SU(4) electrons at fillings 1/3, 9/10 and 5/2 of a Landau level that is 90% n = 1 and 10% n = 0, above a metal gate

Electrons with four degenerate flavours on the infinite plane are confined to a Landau level that is 90% n = 1 and 10% n = 0, with ν particles per flux quantum. Lengths are in magnetic lengths ℓ, and energies in e²/ℓ. A metal plane at distance 3 gives each charge an opposite image. The pair potential is v(r) = 1/r − 1/√(r² + 36), with transform v̂(k) = 2π(1 − exp(−6k))/k. The level's form factor is F = 1 − (9/20)x, with x = k². We bound ε, the least interaction energy per particle less the uniform mean field, over all flavour states, in this projected model.

Bounds are rounded outwards: lower ones and their terms down, and upper ones (the trial states' energies) up. Gaps and percentages come from the printed numbers.

The guiding centres Rⱼ have a structure factor s = ⟨|Σⱼ exp(ik·Rⱼ)|²⟩/N ≥ 0, averaged over angles and without the mean density's peak. Write x = k² and [f] = ∫s f exp(−x/2) dx. A particle has on average aₘ = 2ν − 2(−1)ᵐ + [Lₘ] ≥ 0 partners of relative angular momentum m, with Laguerre's Lₘ(x). Swapping a pair's flavours gives −(−1)ᵐ, so the SU(4) generators' structure factor, also nonnegative, has moments [Lₘ]′ = 15/2 − (5/4)aₘ for even m and −15/2 + (3/4)aₘ for odd m. Pairs of holes can't be negative in number either, so aₘ ≥ 20 − 40/ν for odd m and 12 − 24/ν for even m. With U = (1 − (9/20)x)² v̂/(4π), ε = ε₀ + [U]/2, where ε₀ = −½∫U exp(−x/2) dx = −0.36555, rounded down. Since s ≥ 0, any W ≤ U has [W] ≤ [U], and any Y ≥ 0 has [Y] ≥ 0. A certificate is a W whose moment the constraints bound from below. Interval arithmetic proves each inequality for all x > 0.

ν = 1/3.
W = 0.092L₀ + 0.015L₁ + 0.077L₂ + 0.009L₃ = 0.193 − 0.196x + 0.104x²/2 − 0.009x³/6 ≤ U

x | 0.5 | 1 | 2.5 | 4 | 7 | 9.5 | 15
U | 0.4186 | 0.1509 | 0.0049 | 0.1600 | 0.8736 | 1.740 | 4.268
W | 0.1078 | 0.0475 | 0.0046 | 0.1450 | 0.8545 | 1.738 | 3.891

So [W] = 0.29 − 0.386ν + 0.092a₀ + 0.015a₁ + 0.077a₂ + 0.009a₃, and ε ≥ −0.36555 + 0.08066 = −0.28489.

ν = 9/10.
W = 0.0488175L₀ + 0.05122L₂ + 0.00032L₅ = 0.1003575 − 0.10404x + 0.05442x²/2 − 0.0032x³/6 + 0.0016x⁴/24 − 0.00032x⁵/120 ≤ U
Y = 0.00001L₀ ≥ 0

x | 0.5 | 1 | 2.3 | 2.4 | 4 | 8.8 | 16.8
U | 0.4186 | 0.1509 | 0.0004 | 0.0021 | 0.1600 | 1.477 | 5.250
W | 0.0551 | 0.0231 | 0.0002 | 0.0020 | 0.0998 | 1.188 | 5.245
Y | 0.00001 | 0.00001 | 0.00001 | 0.00001 | 0.00001 | 0.00001 | 0.00001

So [W] − [Y]′ = 0.19936 − 0.200715ν + 0.04883a₀ + 0.05122a₂ + 0.00032a₅, and ε ≥ −0.36555 + 0.00935 = −0.35620.

ν = 5/2. No short certificate was found that gains much.

Upper bounds come from Hartree–Fock states with full flavours and one partly filled. Uniform occupation f of a flavour gives its particles fε₀. One crystal with nearly the same aₘ as another is left out.

State | ν = 1/3 | ν = 9/10 | ν = 5/2
uniform occupation | −0.1218 | −0.3289 | −0.3289
stripes | −0.2284 (period 4.8) | −0.3389 (period 6.5) | −0.3456 (period 4.7)
triangular Wigner crystal | −0.2450 | −0.3419 (of holes) | −0.3456
triangular crystal of 2-particle bubbles | −0.2290 | – | −0.3464
triangular crystal of 3-particle bubbles | −0.1917 | – | −0.3446

Optimized lower bounds follow, first from the pair constraints up to a given m, and last with one group of them left out.

Constraints | ν = 1/3 | ν = 9/10 | ν = 5/2 | Time
s ≥ 0 alone | −0.3656 | −0.3656 | −0.3656 | –
m ≤ 1 | −0.3656 | −0.3656 | −0.3656 | 0.04 s
m ≤ 3 | −0.2846 | −0.3589 | −0.3656 | 0.06 s
m ≤ 5 | −0.2846 | −0.3562 | −0.3656 | 0.07 s
m ≤ 7 | −0.2846 | −0.3562 | −0.3656 | 0.09 s
m ≤ 11 | −0.2840 | −0.3562 | −0.3656 | 0.1 s
m ≤ 15 | −0.2840 | −0.3562 | −0.3656 | 0.2 s
m ≤ 19 | −0.2839 | −0.3562 | −0.3656 | 0.2 s
m ≤ 19 without aₘ ≥ 0 | −0.3656 | −0.3656 | −0.3656 | –
m ≤ 19 without the flavour channel | −0.2839 | −0.3562 | −0.3656 | –
m ≤ 19 without hole pairs | – | – | −0.3656 | –

With gaps relative to the best trial energy:
At ν = 1/3, −0.2839 ≤ ε ≤ −0.2450 (16%); at maximal polarization, the pair constraints of the one partly filled flavour give ε ≥ −0.2822.
At ν = 9/10, −0.3562 ≤ ε ≤ −0.3419 (4.2%); at maximal polarization, the pair constraints of the one partly filled flavour give ε ≥ −0.3425.
At ν = 5/2, −0.3656 ≤ ε ≤ −0.3464 (5.5%); at maximal polarization, the pair constraints of the one partly filled flavour give ε ≥ −0.3532.

The first amplitudes at the relaxations' optima are uncertified, and 0 means under 0.0005. They're left out for ν = 5/2.

m | 0 | 1 | 2 | 3 | 4 | 5 | 6 | 7
pseudopotential Vₘ | 0.469 | 0.294 | 0.291 | 0.173 | 0.129 | 0.102 | 0.0843 | 0.0714
ν = 1/3: aₘ with pair constraints | 0 | 0 | 0 | 0 | 0.49 | 5.36 | 0.12 | 0
in the best trial state | 0 | 0.28 | 0 | 1.40 | 0 | 2.08 | 0 | 1.52
ν = 9/10: aₘ with pair constraints | 0 | 3.48 | 0 | 2.36 | 3.23 | 0 | 1.43 | 5.46
in the best trial state | 0 | 3.56 | 0 | 3.56 | 0 | 3.56 | 0 | 3.56